6 to 37 fermions held together by softened gravity

N identical fermions move in the three-dimensional continuum at zero total momentum, with H = Σpᵢ²/2m + Σv(rᵢⱼ) over all pairs and v(r) = −erf(r)/r. Units are ħ = m = 1. They have four spin states. Bound the bottom E of the spectrum when these hold 2 + 2 + 1 + 1, 5 + 4 + 4 + 2, 6 + 5 + 4 + 3 or 15 + 11 + 6 + 5 particles.

Bounds are rounded outwards (lower ones down, upper ones up), with each boson energy in the summary rounded up. Gaps come from the printed numbers.

Pairs. At zero total momentum H is the sum over pairs of ap² + v with a = 2/N (Hall–Post), so an even pair is above that operator's lowest even level, and an odd pair above its lowest odd one (0 if there is none). Even pairs outnumber odd ones by at most Σ(column − row) over the Young diagram whose columns are the spin populations.
Stars. H is also half the sum, over each choice of a central particle, of the others moving independently around it in ap² + v with a = 1/(N − 1) (Lévy-Leblond). They must fill its levels by Pauli's rule. Let Fₙ be the sum of the lowest n states; labels such as 1p count the levels within a partial wave. A spin state with n particles then contributes [(N − n)Fₙ + nFₙ₋₁]/2.
Upper bounds come from determinants of oscillator orbitals, the lowest being exp(−r²/2s), filled in the order x, y, z, xx, xy, xz, yy, …. With Q quanta, their internal kinetic energy is (Q + (3/2)(N − 1))/2s, and their potential energy is a sum of Talmi integrals Iₖ, the means of v in the densities r²ᵏ exp(−r²/2s). As v is concave in r², any tangent α + λr² lies above it, and that solvable problem bounds E from the same side (envelope theory).

N = 2 + 2 + 1 + 1. At a = 1/3 the even and odd levels are at least −0.4140 and −0.1783. The diagram gives 5, so at least 5 of the 15 pairs are odd, and E ≥ 10 × (−0.4140) + 5 × (−0.1783) ≥ −5.032. At a = 1/5 the lowest states are at or above −0.5206 (1s) and −0.2708 (1p ×3), so E ≥ 4 F₂ + 7 F₁ = 4 × (−0.7914) + 7 × (−0.5206) ≥ −6.810. The determinant has Q = 2 and ⟨H⟩ = 4.75/s + (39/4)I₀ + (9/2)I₁ + (3/4)I₂. At s = 1.56, I₀, I₁, … ≈ −0.5559, −0.4156, −0.3390, so ⟨H⟩ ≈ 3.0449 − 7.5445 and E ≤ −4.499. The tangent at r = 2.43 has α ≈ −0.61538 and λ ≈ 0.034565, so E ≤ 15α + 9.5√(12λ) ≤ −3.112.

N = 5 + 4 + 4 + 2. At a = 2/15 the even and odd levels are at least −0.6021 and −0.3573. The diagram gives −5, so at least 55 of the 105 pairs are odd, and E ≥ 50 × (−0.6021) + 55 × (−0.3573) ≥ −49.76. At a = 1/14 the lowest states are at or above −0.7157 (1s), −0.4978 (1p ×3) and −0.3756 (2s), so E ≥ 5 F₅ + 13.5 F₄ + 4 F₃ + 6.5 F₂ + F₁ = 5 × (−2.5847) + 13.5 × (−2.2091) + 4 × (−1.7113) + 6.5 × (−1.2135) + 1 × (−0.7157) ≥ −58.20. The determinant has Q = 12 and ⟨H⟩ = 16.5/s + (627/16)I₀ + (765/16)I₁ + (189/16)I₂ + (99/16)I₃. At s = 0.712, I₀, I₁, … ≈ −0.7248, −0.5828, −0.4909, −0.4281, so ⟨H⟩ ≈ 23.174 − 64.716 and E ≤ −41.54. The tangent at r = 1.69 has α ≈ −0.8402 and λ ≈ 0.09049, so E ≤ 105α + 33√(30λ) ≤ −33.84.

N = 6 + 5 + 4 + 3. At a = 1/9 the even and odd levels are at least −0.6370 and −0.3982. The diagram gives −12, so on average at least 82.5 of the 153 pairs are odd, and E ≥ 70.5 × (−0.6370) + 82.5 × (−0.3982) ≥ −77.76. At a = 1/17 the lowest states are at or above −0.7475 (1s), −0.5405 (1p ×3), −0.4149 (2s) and −0.3743 (1d ×5), so E ≥ 6 F₆ + 9.5 F₅ + 9.5 F₄ + 9.5 F₃ + 1.5 F₂ = 6 × (−3.1582) + 9.5 × (−2.7839) + 9.5 × (−2.3690) + 9.5 × (−1.8285) + 1.5 × (−1.2880) ≥ −87.21. The determinant has Q = 17 and ⟨H⟩ = 21.25/s + (3335/64)I₀ + (1093/16)I₁ + (485/32)I₂ + (245/16)I₃ + (135/64)I₄. At s = 0.628, I₀, I₁, … ≈ −0.7513, −0.6118, −0.5190, −0.4542, −0.4070, so ⟨H⟩ ≈ 33.84 − 96.62 and E ≤ −62.78. The tangent at r = 1.63 has α ≈ −0.86119 and λ ≈ 0.098111, so E ≤ 153α + 42.5√(36λ) ≤ −51.88.

N = 15 + 11 + 6 + 5. At a = 2/37 the even and odd levels are at least −0.7607 and −0.5587. The diagram gives −147, so on average at least 406.5 of the 666 pairs are odd, and E ≥ 259.5 × (−0.7607) + 406.5 × (−0.5587) ≥ −424.6. At a = 1/36 the lowest states are at or above −0.8528 (1s), −0.6910 (1p ×3), −0.5701 (2s), −0.5478 (1d ×5), −0.4589 (2p ×3) and −0.4246 (1f ×7), so E ≥ 11 F₁₅ + 7.5 F₁₄ + 13 F₁₁ + 5.5 F₁₀ + 15.5 F₆ + 19 F₅ + 2.5 F₄ = 11 × (−8.4608) + 7.5 × (−8.0362) + 13 × (−6.6938) + 5.5 × (−6.2349) + 15.5 × (−4.0437) + 19 × (−3.4959) + 2.5 × (−2.9258) ≥ −411.1. The determinant has Q = 60 and ⟨H⟩ = 57/s + ⟨V⟩. At s = 0.388, ⟨H⟩ ≈ 146.91 − 456.50 and E ≤ −309.5. The tangent at r = 1.44 has α ≈ −0.92729 and λ ≈ 0.12626, so E ≤ 666α + 114√(74λ) ≤ −269.1.

Summary. The first bound puts every pair in the even level. The gap is between the best lower bound and the upper one, relative to the size of the lower bound.
N | no Pauli rule | parity | stars | upper bound | gap
2 + 2 + 1 + 1 | −6.210 | −5.032 | −6.810 | −4.499 | 11% (parity)
5 + 4 + 4 + 2 | −63.23 | −49.76 | −58.20 | −41.54 | 17% (parity)
6 + 5 + 4 + 3 | −97.47 | −77.76 | −87.21 | −62.78 | 19% (parity)
15 + 11 + 6 + 5 | −506.7 | −424.6 | −411.1 | −309.5 | 25% (stars)
Subtracting the energy of a Gaussian state of as many bosons proves that antisymmetry costs at least −5.032 + 6.056 = 1.024 for N = 6, −49.76 + 62.77 = 13.01 for N = 15, −77.76 + 96.93 = 19.17 for N = 18 and −411.1 + 505.7 = 94.6 for N = 37.